Stretching zero-point energy of bromodichlorosilane

Consider the 4 bonds of bromodichlorosilane (SMILES Cl[SiH](Cl)Br), leaving out all other motion: 1 is Si–Br (2.222 Å, a = 1.44 Å⁻¹); 2 and 3 are Si–Cl (2.060 Å, a = 1.53 Å⁻¹); 4 is Si–H (1.475 Å, a = 1.49 Å⁻¹). With Δrᵢ a bond's extension and aᵢ its Morse parameter, let xᵢ = aᵢΔrᵢ ∈ ℝ, pᵢ = −i∂/∂xᵢ and yᵢ = 1 − exp(−xᵢ). Wilson's kinetic matrix and B3LYP/def2-SVP force constants, rounded and without couplings under 0.4%, give symmetric matrices g and f. In cm⁻¹, H = p·gp + y·fy, with

p·gp = 1.69p₁² + 2.54(p₂² + p₃²) + 38.5p₄² − 0.9(p₁p₂ + p₁p₃) − 0.85p₁p₄ − 0.94p₂p₃ − 0.91(p₂p₄ + p₃p₄),
y·fy = 29500y₁² + 32300(y₂² + y₃²) + 34400y₄² + 3100(y₁y₂ + y₁y₃) + 450y₁y₄ + 2900y₂y₃ + 530(y₂y₄ + y₃y₄).

Bound its lowest eigenvalue E. All claims are about this model, not about experiment.

Bounds, including any figure marked "at least", are rounded outwards (lower ones down, upper ones up); within lower bounds, ε and d·η/2 are rounded up, and the bonds' energies down, while the full N is shrunk slightly. The percentages below come from the printed numbers.

Uncoupled, each bond would be a Morse oscillator with energy √(gᵢᵢfᵢᵢ) − gᵢᵢ/4, in all 222.860 + 2·285.795 + 1141.201 = 1935.651. Since |2gᵢⱼpᵢpⱼ| ≤ ε(gᵢᵢpᵢ² + gⱼⱼpⱼ²) for ε = |gᵢⱼ|/√(gᵢᵢgⱼⱼ), and likewise for f, paying for the cross terms leaves the shares (0.511, 0.549, 0.549, 0.853) of the gᵢᵢ and (0.89, 0.896, 0.896, 0.976) of the fᵢᵢ. So E ≥ 150.36 + 2·200.54 + 1041.83 = 1593.27, and with one quantum in bond 1 the next level is at least 1892.69.

Completing a square with any vector field F(x) gives p·gp ≥ div F − F·g⁻¹F. Take F = N(y − η) for a matrix N with diagonal d, so that div F = Σdᵢ(1 − yᵢ), and put η = f⁻¹d/2. What remains is a quadratic form, and

E ≥ tr N − d·η/2 whenever f − Nᵀg⁻¹N ⪰ 0.

For N = diag(157.9, 219.9, 219.9, 1107.4) that matrix has the pivots 12700, 9900, 7500, 3.38, and E ≥ 1705.1 − 9.73. The choice N = √(gf) makes the matrix vanish. Its trace is half the sum of the harmonic frequencies 396.3, 555.5, 609.5, 2301.5, which before their rounding is at least 1931.359. It has d = (217.19, 281.77, 281.77, 1150.62) and η = (0.00314, 0.00390, 0.00390, 0.0166), whose unrounded values give d·η/2 ≤ 11.016. A rounded version that passes the test exactly is N = [217.19, −26.74, −26.74, −11.01; −21.45, 281.76, −22.95, −10.96; −21.45, −22.95, 281.76, −10.96; −4, −4.2, −4.2, 1150.58], which gives 1920.275.

From above, take the product of exp(−bᵢ(1 − mᵢ)xᵢ + bᵢyᵢ), with b = (132.1, 112.8, 112.8, 29.89) and means ⟨y⟩ = m = (0.00324, 0.00396, 0.00396, 0.0166). Its energy is 962.47 (kinetic) + 962.40 (variances) + 11.02 (m·fm). Ritz's method multiplies it by polynomials in y. Each distance below is to the best opposite bound, 1920.343 or 1920.370, relative to the anharmonic correction 11.016.

method | bound | distance | time
N diagonal | ≥ 1695.37 | 2040% | 20 ms
N full (16 entries) | ≥ 1920.343 | 0.25% | 6 ms
degree 0 (1 function) | ≤ 1935.9 | 141% | 20 ms
degree 2 (15 functions) | ≤ 1920.97 | 5.7% | 20 ms
degree 4 (70 functions) | ≤ 1920.395 | 0.47% | 30 ms
degree 6 (210 functions) | ≤ 1920.371 | 0.25% | 40 ms
degree 8 (495 functions) | ≤ 1920.370 | 0.25% | 40 ms

Temple's inequality cannot start, since 1892.69 is 27.7 below the trial energy. So 1920.343 ≤ E ≤ 1920.370 for bromodichlorosilane, and the uncoupled value is too high by at least 15.

Forcing some entries of N to zero, and maximizing its trace again, shows what the 4 kinds of pair with the largest |NᵢⱼNⱼᵢ| are worth; the loss is the fall in the lower bound. Couplings are relative to the geometric mean of the diagonal, and the correlation of the y's is the Ritz state's.

pairs | bonds | in g | in f | correlation | loss
(1,2) (1,3) | Si–Br, Si–Cl | −0.217 | 0.050 | −0.139 | 68
(2,3) | Si–Cl, Si–Cl | −0.185 | 0.045 | −0.119 | 44
(2,4) (3,4) | Si–Cl, Si–H | −0.046 | 0.008 | −0.022 | 28
(1,4) | Si–Br, Si–H | −0.053 | 0.007 | −0.022 | 19

For other masses, recalculate the full N, and the Ritz value at degree 8 with b and m adapted to the new g. A deuteron on bond 4 makes g₄₄ = 19.95 and 1601.604 ≤ E ≤ 1601.632.

Gaps and ratios use the printed bounds unless stated. Intermediate decimals and uncertified values are each rounded from full precision. The final lower bound is that of the full N, kept to eight decimals. The rounded N that is printed proves less.